Charge transfer with three strictly correlated electrons on 7 sites of a simple cubic lattice

A finite lattice model has three electrons, at most one per site. The sites are A (0,1,0), B (0,0,1), C (0,1,1), D (0,0,2), E (1,0,2), F (0,1,2), G (0,0,3). The Coulomb pair energy 100/r is rounded to w = 100, 71, 58, 50, 45, 41, 32 at squared distances r² = 1, 2, 3, 4, 5, 6, 10. For 0 ≤ x ≤ 0.7 the mean occupations are ρ = A 1 − x, B 0.5, C 0.7 − x, D 0.1 + x, E 0.4, F 0.3, G x. A plan is a mixture of configurations (lists of occupied sites) with these means, and V(x) is the least mean repulsion of any plan.

The pair energies are
   B   C   D   E   F   G
A 71 100  45  41  50  32
B    100 100  71  71  50
C         71  58 100  45
D            100 100 100
E                 71  71
F                     71

Lower bounds. For a potential u on the sites, let c be the least of repulsion minus summed u over the 35 configurations. Averaging over a plan gives V(x) ≥ c + Σ u_i ρ_i(x), a line of slope u_D + u_G − u_A − u_C. Each u below is optimal at the stated x, and a configuration that attains c is in brackets.
1. At x = 0, u = (76, 106, 122, 51, 34, 43, 0) has c = 271 − 304 = −33 (ABC) and Σuρ = 246 − 147x, so V ≥ 213 − 147x.
2. At x = 0.7, u = (0, 73, 39, 143, 85, 85, 76) has c = 186 − 228 = −42 (ADE) and Σuρ = 137.6 + 180x, so V ≥ 95.6 + 180x.
3. Lines 1 and 2 cross at x ≈ 0.36, where u = (9, 60, 51, 63, 30, 39, 0) has c = 216 − 132 = 84 (ABD) and Σuρ = 104.7 + 3x, so V ≥ 188.7 + 3x.
4. Lines 1 and 3 cross at x ≈ 0.16, where u = (34, 60, 76, 47, 30, 39, 0) has c = 183 − 124 = 59 (ABE) and Σuρ = 145.6 − 63x, so V ≥ 204.6 − 63x.
5. Lines 2 and 3 cross at x ≈ 0.53, where u = (0, 69, 42, 90, 39, 39, 27) has c = 216 − 159 = 57 (ABD) and Σuρ = 100.2 + 75x, so V ≥ 157.2 + 75x.
6. Lines 3 and 4 cross at x ≈ 0.24, where u = (18, 60, 60, 63, 30, 39, 0) has c = 216 − 141 = 75 (ABD) and Σuρ = 120 − 15x, so V ≥ 195 − 15x.
7. Lines 3 and 5 cross at x ≈ 0.44, where u = (0, 60, 42, 72, 30, 39, 9) has c = 216 − 132 = 84 (ABD) and Σuρ = 90.3 + 39x, so V ≥ 174.3 + 39x.
8. Lines 2 and 5 cross at x ≈ 0.59, where u = (0, 73, 39, 101, 43, 43, 34) has c = 216 − 174 = 42 (ABD) and Σuρ = 104 + 96x, so V ≥ 146 + 96x.
9. Lines 5 and 7 cross at x ≈ 0.48, where u = (0, 60, 42, 81, 30, 39, 18) has c = 216 − 141 = 75 (ABD) and Σuρ = 91.2 + 57x, so V ≥ 166.2 + 57x.

Upper bounds. At both ends, and wherever the highest line changes, a plan attains it:
x = 0: 0.4 ACE + 0.3 ABF + 0.2 ABC + 0.1 ACD costs 0.4·199 + 0.3·192 + 0.2·271 + 0.1·216 = 213.
Lines 1 and 4, x = 8.4/84 = 0.1: 0.3 ABF + 0.3 ACE + 0.2 ACD + 0.1 ABE + 0.1 BCG costs 0.3·192 + 0.3·199 + 0.2·216 + 0.1·183 + 0.1·195 = 198.3.
Lines 4 and 6, x = 9.6/48 = 0.2: 0.3 ACD + 0.2 ABE + 0.2 AEF + 0.2 BCG + 0.1 ABF costs 0.3·216 + 0.2·183 + 0.2·162 + 0.2·195 + 0.1·192 = 192.
Lines 6 and 3, x = 6.3/18 = 0.35: 0.35 ADE + 0.35 BCG + 0.15 ABF + 0.1 ADF + 0.05 AEF costs 0.35·186 + 0.35·195 + 0.15·192 + 0.1·195 + 0.05·162 = 189.75.
Lines 3 and 7, x = 14.4/36 = 0.4: 0.3 ADE + 0.3 BCG + 0.2 ADF + 0.1 ABG + 0.1 BEF costs 0.3·186 + 0.3·195 + 0.2·195 + 0.1·153 + 0.1·213 = 189.9.
Lines 7 and 9, x = 8.1/18 = 0.45: 0.4 ADE + 0.25 BCG + 0.2 BFG + 0.1 ADF + 0.05 ABD costs 0.4·186 + 0.25·195 + 0.2·192 + 0.1·195 + 0.05·216 = 191.85.
Lines 9 and 5, x = 9/18 = 0.5: 0.4 ADE + 0.3 BFG + 0.1 ABD + 0.1 BCG + 0.1 CDG costs 0.4·186 + 0.3·192 + 0.1·216 + 0.1·195 + 0.1·216 = 194.7.
Lines 5 and 8, x = 11.2/21 = 8/15: 1/3 ADE + 0.3 BFG + 1/6 CDG + 2/15 ABD + 1/15 BEG costs (1/3)·186 + 0.3·192 + (1/6)·216 + (2/15)·216 + (1/15)·192 = 197.2.
Lines 8 and 2, x = 50.4/84 = 0.6: 0.4 ADE + 0.3 BFG + 0.2 BDG + 0.1 CDG costs 0.4·186 + 0.3·192 + 0.2·250 + 0.1·216 = 203.6.
x = 0.7: 0.3 BDG + 0.2 ADG + 0.2 DEF + 0.1 ADE + 0.1 BEG + 0.1 BFG costs 0.3·250 + 0.2·177 + 0.2·271 + 0.1·186 + 0.1·192 + 0.1·192 = 221.6.
Mixing neighbouring plans attains it in between, so V is exact throughout. Its greatest sag below its end-to-end chord is 28.01, and relative to that the largest gap was 106% with 2 lines, 23% with 3 or 4, 7.0% with 5, 4.8% with 6, 4.0% with 7 and 1.6% with 8.

At a kink two potentials are optimal, so their difference stops a combination of counts n from fluctuating:
x | slope | in every optimal plan
0.1 | −147 → −63 | 2n(G) − 19n(A) − 21n(BC) = −40, and also n(ABC) = 2
0.2 | −63 → −15 | n(D) − n(AC) = −1
0.35 | −15 → 3 | n(AC) = 1
0.4 | 3 → 39 | n(DG) − n(AC) = 0
0.45 | 39 → 57 | n(DG) = 1
0.5 | 57 → 75 | n(ACF) = 1
8/15 | 75 → 96 | 7n(D) + 3n(G) − 4n(A) − 7n(C) = 3
0.6 | 96 → 180 | n(ABC) = 1
For any bias b between −147 and −63, V(x) − bx is least at x = 0.1.